The best order of 8 unequal inverse-square repellers in a linear harmonic trap

8 classical particles move on the x axis: 5 of kind A (charge q = 1, trap energy 0.5x² − 0.5x) and 3 of kind B (charge q = 2, trap energy x² − 0.2x). A pair at distance r adds qq′/r². Find the order in the ground state, and enclose its energy E₀.

Bounds, including the cost of other orders, are rounded outwards (lower ones down, upper ones up), and the closest rival's energy down and its slack up. Percentages come from the printed bounds.

In a fixed order each pair energy is convex in x′ − x, so it lies above its tangent at trial positions, a constant force 2qq′/r³. The particles then decouple. With G the net force on one from the others and the linear term, minimizing kx²/2 − Gx, where k = q, gives E ≥ E_trial − Σ (kx − G)²/(2k) for that whole order. Take BBBAAAAA at −2.506, −1.277, −0.185, 0.695, 1.413, 2.147, 2.934, 3.846. For each later particle, a row gives the distance, the pair energy and the force on that particle.
B₁ | 1.229, 2.6482, 4.3096 | 2.321, 0.7425, 0.6398 | 3.201, 0.1952, 0.122 | 3.919, 0.1302, 0.0665 | 4.653, 0.0924, 0.0397 | 5.44, 0.0676, 0.0248 | 6.352, 0.0496, 0.0156
B₂ | 1.092, 3.3544, 6.1436 | 1.972, 0.5143, 0.5216 | 2.69, 0.2764, 0.2055 | 3.424, 0.1706, 0.0996 | 4.211, 0.1128, 0.0536 | 5.123, 0.0762, 0.0297
B₃ | 0.88, 2.5826, 5.8696 | 1.598, 0.7832, 0.9802 | 2.332, 0.3678, 0.3154 | 3.119, 0.2056, 0.1318 | 4.031, 0.1231, 0.0611
A₄ | 0.718, 1.9398, 5.4033 | 1.452, 0.4743, 0.6533 | 2.239, 0.1995, 0.1782 | 3.151, 0.1007, 0.0639
A₅ | 0.734, 1.8561, 5.0576 | 1.521, 0.4323, 0.5684 | 2.433, 0.1689, 0.1389
A₆ | 0.787, 1.6145, 4.103 | 1.699, 0.3464, 0.4078
A₇ | 0.912, 1.2023, 2.6366
particle | G | kx | slack
B₁ | −5.018 | −5.012 | 9.0×10⁻⁶
B₂ | −2.544 | −2.554 | 2.5×10⁻⁵
B₃ | −0.3747 | −0.37 | 5.5×10⁻⁶
A₄ | 0.7145 | 0.695 | 0.00019
A₅ | 1.3906 | 1.413 | 0.00025
A₆ | 2.1548 | 2.147 | 3.0×10⁻⁵
A₇ | 2.9232 | 2.934 | 5.8×10⁻⁵
A₈ | 3.8536 | 3.846 | 2.9×10⁻⁵
The rows' pair energies sum to 3.9257 + 4.5047 + 4.0623 + 2.7143 + 2.4573 + 1.9609 + 1.2023, and the trap adds 18.4657. The minimum for BBBAAAAA is therefore in [39.2926, 39.2933].

trial for BBBAAAAA | lower | upper | gap/E₀
equal spacing 0.9 from −2.25, matched to the equilibrium | 4 | 42 | 97%
equilibrium rounded to 0.1 | 38.0 | 39.4 | 3.6%
equilibrium rounded to 0.01 | 39.17 | 39.30 | 0.33%
equilibrium rounded to 0.001 | 39.29266 | 39.29326 | 0.0015%

The closest rival, ABBBAAAA, taken at −2.89, −1.78, −0.65, 0.42, 1.31, 2.06, 2.86, 3.78, has the unbalanced forces −0.062, 0.12, −0.001, −0.21, 0.147, 0.076, −0.067, −0.004, so it can't go below its energy less its slack, 39.588 − 0.033 = 39.555. Certifying all 56 orders at their equilibria, in interval arithmetic, took 0.1 s. The table has the lowest 14 and the highest two.
rank | order | spacings | E, at least
1 | BBBAAAAA | 1.23, 1.09, 0.88, 0.72, 0.73, 0.79, 0.91 | 39.29324
2 | ABBBAAAA | 1.12, 1.13, 1.07, 0.90, 0.75, 0.80, 0.92 | 39.586
3 | BBABAAAA | 1.22, 0.91, 0.87, 0.89, 0.74, 0.79, 0.92 | 39.628
4 | BABBAAAA | 1.02, 0.92, 1.06, 0.89, 0.75, 0.79, 0.92 | 39.780
5 | ABBABAAA | 1.12, 1.12, 0.89, 0.87, 0.93, 0.81, 0.93 | 40.101
6 | BBAABAAA | 1.22, 0.90, 0.71, 0.85, 0.92, 0.80, 0.92 | 40.243
7 | BABABAAA | 1.02, 0.92, 0.88, 0.86, 0.92, 0.81, 0.92 | 40.30
8 | ABABBAAA | 1.11, 0.93, 0.88, 1.05, 0.93, 0.81, 0.93 | 40.41
9 | AABBBAAA | 0.91, 0.96, 1.07, 1.06, 0.94, 0.81, 0.93 | 40.49
10 | BAABBAAA | 1.00, 0.75, 0.87, 1.05, 0.93, 0.81, 0.93 | 40.70
11 | ABBAABAA | 1.11, 1.12, 0.87, 0.71, 0.87, 0.99, 0.94 | 40.92
12 | BBAAABAA | 1.21, 0.89, 0.70, 0.69, 0.86, 0.99, 0.93 | 41.09
13 | BABAABAA | 1.01, 0.91, 0.87, 0.70, 0.86, 0.99, 0.94 | 41.13
14 | ABABABAA | 1.11, 0.93, 0.87, 0.87, 0.88, 1.00, 0.94 | 41.14
55 | AAAABABB | 0.89, 0.76, 0.71, 0.84, 0.85, 0.86, 1.18 | 46.19
56 | AAAAABBB | 0.89, 0.76, 0.71, 0.68, 0.82, 1.05, 1.19 | 46.81
The first equilibrium's energy is at most 39.29325. So 39.29324 ≤ E₀ ≤ 39.29325, and the ground state is BBBAAAAA. Any other order costs at least 0.29 more, about 0.74% of E₀.